¹⁰⁹Xe in the d5/2–g7/2 shell model with pairing and quadrupole forces, spin 5/2

¹⁰⁹Xe is modelled as four protons and five neutrons outside an inert ¹⁰⁰Sn core, in the finite basis of the orbits 1d5/2 and 0g7/2 at ε = 0 and 0.2 MeV. They interact only through isovector pairing of time-reversed states, with G = 0.12 MeV (so that a J = 0 pair in one orbit gains (j + ½)G), and the force −0.04 MeV·(r₁r₂/b²)² P₂(cos θ₁₂) between distinct nucleons, for oscillator orbitals of length b. Bound E, the lowest of the 12,765 levels with spin I = 5/2.

After allowing for any numerical error, bounds are rounded outwards (lower ones down, upper ones up). Gaps come from the printed numbers.

Diagonal elements of the interaction V, in MeV:
d5/2–d5/2, J = 0…5: −0.64, −0.18, −0.03, 0.11, 0.14, −0.10
d5/2–g7/2, J = 1…6: −0.25, −0.11, 0.02, 0.15, 0.11, −0.13 (T = 0) and −0.24, −0.12, 0.05, 0.12, 0.13, −0.10 (T = 1)
g7/2–g7/2, J = 0…7: −0.77, −0.23, −0.13, −0.01, 0.10, 0.15, 0.10, −0.13
Between J = 0 pairs in d5/2, g7/2, V ≈ [−0.64, −0.44; −0.44, −0.77].

Average over all determinants of protons (d5/2)⁴, neutrons (d5/2)⁵. Pair counts times means of the unrounded V, isospin 0 then 1, are (35/3)·(−0.0395) + (73/3)·0.0313 for d5/2–d5/2. With Σε = 0, this centroid, taken without regard to spin, is 0.30.

H is the sum over 36 pairs of V + (ε₁ + ε₂)/8, whose lowest eigenvalues, with their (J, T), are at least −1.119 (0, 1), −0.278 (1, 0), −0.237 (0, 1) and −0.220 (1, 1). So E ≥ 36·(−1.119) ≥ −40.29. By Sasaki's bound one pair state holds at most (9 − 1)/2 = 4 pairs, so filling the multiplets gives E ≥ 12·(−1.119) + 12·(−0.278) + 12·(−0.237) ≥ −19.61.

Minimizing ⟨H⟩ over two-body density matrices that obey necessary conditions gives a lower bound. Coupled to good angular momentum, the matrix has 43 entries, with ⟨I²⟩ = 35/4 (which fixes the spin only on average) and ⟨T²⟩ ≥ 3/4. D, Q and G require ⟨O†O⟩ ≥ 0 for O = aa, a†a† and a†a, and T1 and T2 require ⟨O†O + OO†⟩ ≥ 0 for a†a†a† and a†a†a, in blocks labelled by the rank and isospin of O. Where a row's optimum clearly violates a block not yet imposed, one is named.
conditions | blocks, largest size | E ≥ | gap | violated eigenvalue | time
D | 14, 3 | −23.65 | 447% | G(1, 0): −1.8 | 10 ms
DQ | 28, 3 | −23.65 | 447% | G(1, 0): −1.8 | 20 ms
DG | 30, 4 | −7.19 | 71% | T2(7/2, 1/2): −0.16 | 30 ms
DQG | 44, 4 | −7.19 | 71% | T2(7/2, 1/2): −0.16 | 40 ms
+T1 | 63, 17 | −7.19 | 71% | T2(7/2, 1/2): −0.16 | 80 ms
+T2 | 84, 49 | −5.33 | 29% | – | 0.4 s
From above, diagonalization (133,896 states, 14 s) gives −4.08. So −5.33 ≤ E ≤ −4.08 MeV, with the lower bound from the +T2 row, whose own certificate isn't printed. Gaps to that upper bound are shares of 4.38 MeV, the trial state's gain below the centroid.

In the trial state, the DQG certificate's squares make up its gap of 3.11 MeV (D 51%, G 49%). Of its 16 G blocks, these matter most. Listed, from unrounded values, are the lowest eigenvalue at the DQ optimum, the MeV lost if the block is dropped, its squares' value in the trial state, and the main transitions in its leading square.
block | eigenvalue | loss | value | transitions
(3, 0) | −1.81 | 1.2 | 0.40 | 63% g7/2→g7/2, 24% d5/2→d5/2, 7% g7/2→d5/2
(1, 0) | −1.83 | 0.91 | 0.20 | 43% g7/2→d5/2, 28% d5/2→g7/2, 20% d5/2→d5/2
(1, 1) | −1.15 | 0.51 | 0.53 | 56% g7/2→d5/2, 17% g7/2→g7/2, 15% d5/2→g7/2
(5, 0) | −1.81 | 0.14 | 0.19 | 83% d5/2→d5/2, 8% g7/2→d5/2, 7% d5/2→g7/2
(2, 0) | −1.23 | 0.11 | 0.10 | 58% g7/2→d5/2, 42% d5/2→g7/2
(6, 0) | −1.11 | 0.023 | 0.04 | 56% g7/2→d5/2, 44% d5/2→g7/2
(7, 0) | −0.63 | 0.013 | 0.03 | 100% g7/2→g7/2
(0, 1) | −0.84 | 0.011 | 0.02 | 57% g7/2→g7/2, 43% d5/2→d5/2

The orbits' occupations (uncertified), and the number of pairs in the fullest J = 0 isotriplet:
optimum | d5/2 | g7/2 | pairs
DQ | 3.61 | 5.39 | 20.37
DQG | 4.09 | 4.91 | 3.81
+T1 | 4.09 | 4.91 | 3.81
+T2 | 4.24 | 4.76 | 2.56
diagonalization | 4.57 | 4.43 | 1.85

With ⟨H⟩ ≤ −4.08 added, the last rung proves that the lowest state has, on average, 2.01 to 6.74 nucleons in d5/2 and 2.26 to 6.99 in g7/2. So d5/2 holds at least 2.26 fewer than the 9 of simple filling.